Order of two Bloch levels at Z in an orthorhombic lattice with space group Pccn

A particle in the infinite continuum has H = −∇² + V, with

V = 2 C₁ + 1.5 C₂ + 1.5 C₃
C₁ = sin x sin y
C₂ = cos x sin 2y sin z
C₃ = sin x sin 2z

The coordinates are the phases bᵢ·r of the cell's reciprocal basis, so ∇² = ∂x² + 1.5∂y² + 2∂z², with energies in units of ħ²b₁²/2m. Reciprocal vectors G = (h, j, l) have integer entries, and |G|² = h² + 1.5j² + 2l².

At Bloch vector k = (0, 0, 1/2), sector A is even under (x, y, z) → (−x, −y, −z) and (x + π, y + π, −z). Sector B is odd under (−x + π, −y + π, z) and (−x, −y, −z). Bound their lowest levels, E_A and E_B, and Δ = E_B − E_A.

Bounds are rounded outwards (lower ones down, upper ones up), and each term in a sum's upper bound is rounded up. Percentages and bounds on Δ come from the printed numbers.

Term by term V ≥ −(2×1 + 1.5×1 + 1.5×1) = −5, and subdividing the cell proves V ≥ v = −3.51.

Sector A has symmetrized waves of kinetic energy 0.5, 1.5, 2, …, of which nine are needed.

function | kinetic energy t | mean square
f₁ = cos(z/2) | 0.5 | 1/2
f₂ = cos(x + y) cos(z/2) | 3 | 1/4
f₃ = cos(x − y) cos(z/2) | 3 | 1/4
f₄ = sin x sin(3z/2) | 5.5 | 1/4
f₅ = sin(x + 2y) sin(z/2) | 7.5 | 1/4
f₆ = sin(x − 2y) sin(z/2) | 7.5 | 1/4
f₇ = sin(x + 2y) sin(3z/2) | 11.5 | 1/4
f₈ = sin(x − 2y) sin(3z/2) | 11.5 | 1/4
f₉ = sin x sin(5z/2) | 13.5 | 1/4

C₁f₁ = −(1/2) f₂ + (1/2) f₃
C₂f₁ = (1/4) f₅ − (1/4) f₆ + (1/4) f₇ − (1/4) f₈
C₃f₁ = (1/2) f₄ + (1/2) f₉
Vf₁ = −f₂ + f₃ + 0.75 f₄ + 0.375 f₅ − 0.375 f₆ + 0.375 f₇ − 0.375 f₈ + 0.75 f₉

So f₁ has energy θ = 0.5, and squared couplings (after normalization) w₂ = 1²/2 = 0.5, w₃ = 1²/2 = 0.5, w₄ = 0.75²/2 = 0.28125, w₅ = 0.375²/2 = 0.0703125, w₆ = 0.375²/2 = 0.0703125, w₇ = 0.375²/2 = 0.0703125, w₈ = 0.375²/2 = 0.0703125 and w₉ = 0.75²/2 = 0.28125. W = V − v is nonnegative with mean 3.51 in f₁, so Cauchy–Schwarz gives W ≥ |Wf₁⟩⟨Wf₁|/⟨f₁, Wf₁⟩ (Aronszajn). This rank-one term lifts the lowest level of −∇² + v from −3.01 to at least E, for any E between that and the next level, −2.01, at which Σ w/(t + v − E) ≤ 3.51²/(E + 3.01) − 3.51. At E = −2.02 the left side is 1/1.51 + 0.28125/4.01 + 0.140625/6.01 + 0.140625/10.01 + 0.28125/12.01 ≤ 0.663 + 0.071 + 0.024 + 0.015 + 0.024 = 0.797 and the right is at least 8.934, so E_A ≥ −2.02. V averages 0 in f₂, so f₁ + u f₂ has energy (0.5 − u + 1.5 u²)/(1 + 0.5 u²), and u = 0.37 gives E_A ≤ 0.32.

Sector B starts at t = 1.5, 2, 3, …, of which eleven are needed.

function | t | mean square
g₁ = cos x sin(z/2) | 1.5 | 1/4
g₂ = cos(2x + y) sin(z/2) | 6 | 1/4
g₃ = cos(2x − y) sin(z/2) | 6 | 1/4
g₄ = sin 2y cos(z/2) | 6.5 | 1/4
g₅ = sin 2x cos(3z/2) | 8.5 | 1/4
g₆ = sin(2x + 2y) cos(z/2) | 10.5 | 1/4
g₇ = sin(2x − 2y) cos(z/2) | 10.5 | 1/4
g₈ = sin 2y cos(3z/2) | 10.5 | 1/4
g₉ = sin(2x + 2y) cos(3z/2) | 14.5 | 1/4
g₁₀ = sin(2x − 2y) cos(3z/2) | 14.5 | 1/4
g₁₁ = sin 2x cos(5z/2) | 16.5 | 1/4

C₁g₁ = −(1/4) g₂ + (1/4) g₃
C₂g₁ = (1/4) g₄ + (1/8) g₆ − (1/8) g₇ − (1/4) g₈ − (1/8) g₉ + (1/8) g₁₀
C₃g₁ = (1/4) g₅ − (1/4) g₁₁
Vg₁ = −0.5 g₂ + 0.5 g₃ + 0.375 g₄ + 0.375 g₅ + 0.1875 g₆ − 0.1875 g₇ − 0.375 g₈ − 0.1875 g₉ + 0.1875 g₁₀ − 0.375 g₁₁

Here θ = 1.5, and w₂ = 0.5² = 0.25, w₃ = 0.5² = 0.25, w₄ = 0.375² = 0.140625, w₅ = 0.375² = 0.140625, w₆ = 0.1875² = 9/256, w₇ = 0.1875² = 9/256, w₈ = 0.375² = 0.140625, w₉ = 0.1875² = 9/256, w₁₀ = 0.1875² = 9/256 and w₁₁ = 0.375² = 0.140625. Now W has mean 3.51, and E = −1.52 lies between −2.01 and −1.51. The sum is 0.5/4.01 + 0.140625/4.51 + 0.140625/6.51 + 0.2109375/8.51 + 0.0703125/12.51 + 0.140625/14.51 ≤ 0.125 + 0.032 + 0.022 + 0.025 + 0.006 + 0.010 = 0.220, against 3.51²/0.49 − 3.51 ≥ 21.633, so E_B ≥ −1.52. V averages 0 in g₂, so g₁ + u g₂ has energy (1.5 − u + 6 u²)/(1 + u²), and u = 0.11 gives E_B ≤ 1.45.

So far −1.84 ≤ Δ ≤ 3.47, which leaves the order open. Now let P project on a sector's n functions of least kinetic energy, listed above or not. Ritz's upper bound ignores the rest. Schur's lower bound keeps the couplings to them, but lowers V to −3.51 among them. Aronszajn's lowers W = V + 3.51 ≥ 0 to WP(PWP)⁻¹PW, and also bounds the second level, which Temple's inequality needs.

sector | n | Ritz (upper) | Schur | Aronszajn | Temple | (upper − best lower)/splitting | time
A | 1 | 0.50 | −2.02 | −2.02 | no bound | 195% | 5 ms
A | 3 | 0.50 | −1.18 | −0.95 | no bound | 112% | 7 ms
A | 7 | 0.14 | −0.11 | −0.09 | −3.96 | 18% | 5 ms
A | 16 | 0.048 | −0.011 | −0.009 | −1.249 | 4.4% | 7 ms
A | 40 | 0.0061 | 0.0026 | 0.0027 | −0.1106 | 0.26% | 13 ms
A | 90 | 0.00332 | 0.00317 | 0.00317 | −0.00538 | 0.012% | 35 ms
A | 201 | 0.00318660 | 0.00318603 | 0.00318603 | 0.00312715 | 4.4×10⁻⁵% | 0.1 s
B | 1 | 1.50 | −1.52 | −1.52 | no bound | 233% | 5 ms
B | 4 | 1.50 | 0.74 | 0.88 | no bound | 48% | 5 ms
B | 9 | 1.40 | 1.19 | 1.21 | −3.05 | 15% | 5 ms
B | 21 | 1.315 | 1.292 | 1.292 | 0.709 | 1.8% | 8 ms
B | 48 | 1.2984 | 1.2972 | 1.2972 | 1.2519 | 0.093% | 16 ms
B | 107 | 1.297487 | 1.297430 | 1.297431 | 1.293519 | 0.0043% | 42 ms
B | 242 | 1.29743611 | 1.29743600 | 1.29743600 | 1.29742291 | 8.5×10⁻⁶% | 0.2 s

Hence 1.29424940 ≤ Δ ≤ 1.29425008, and A is lower. Among all the levels at this k (uncertified), E_A is shared by bands 1 and 2 and E_B is shared by bands 5 and 6.

First-order perturbation theory gives Δ = 1. Second order gives 0.5 − 1/2.5 − 0.28125/5 − 0.140625/7 − 0.140625/11 − 0.28125/13 ≈ −0.0108 for A, which is provably too low, by about 1.1% of |Δ|. For B it gives 1.5 − 0.5/4.5 − 0.140625/5 − 0.140625/7 − 0.2109375/9 − 0.0703125/13 − 0.140625/15 ≈ 1.3025, which is provably too high, by about 0.39% of |Δ|.

Against E_A ≈ 0.003, at n = 7 the Ritz value, 0.137, is 0.134 too high and the Schur bound, −0.109, is 0.112 too low. The omitted part of the state has mean kinetic energy 7.1 and mean potential −0.9 (uncertified), where the bound assumes −3.51. Giving every omitted function the least of their kinetic energies, 5.5, makes the Schur bound −0.298, which multiplies its error by 2.7. Using the floor −5 instead makes the Schur bound −0.351, which multiplies its error by 3.2.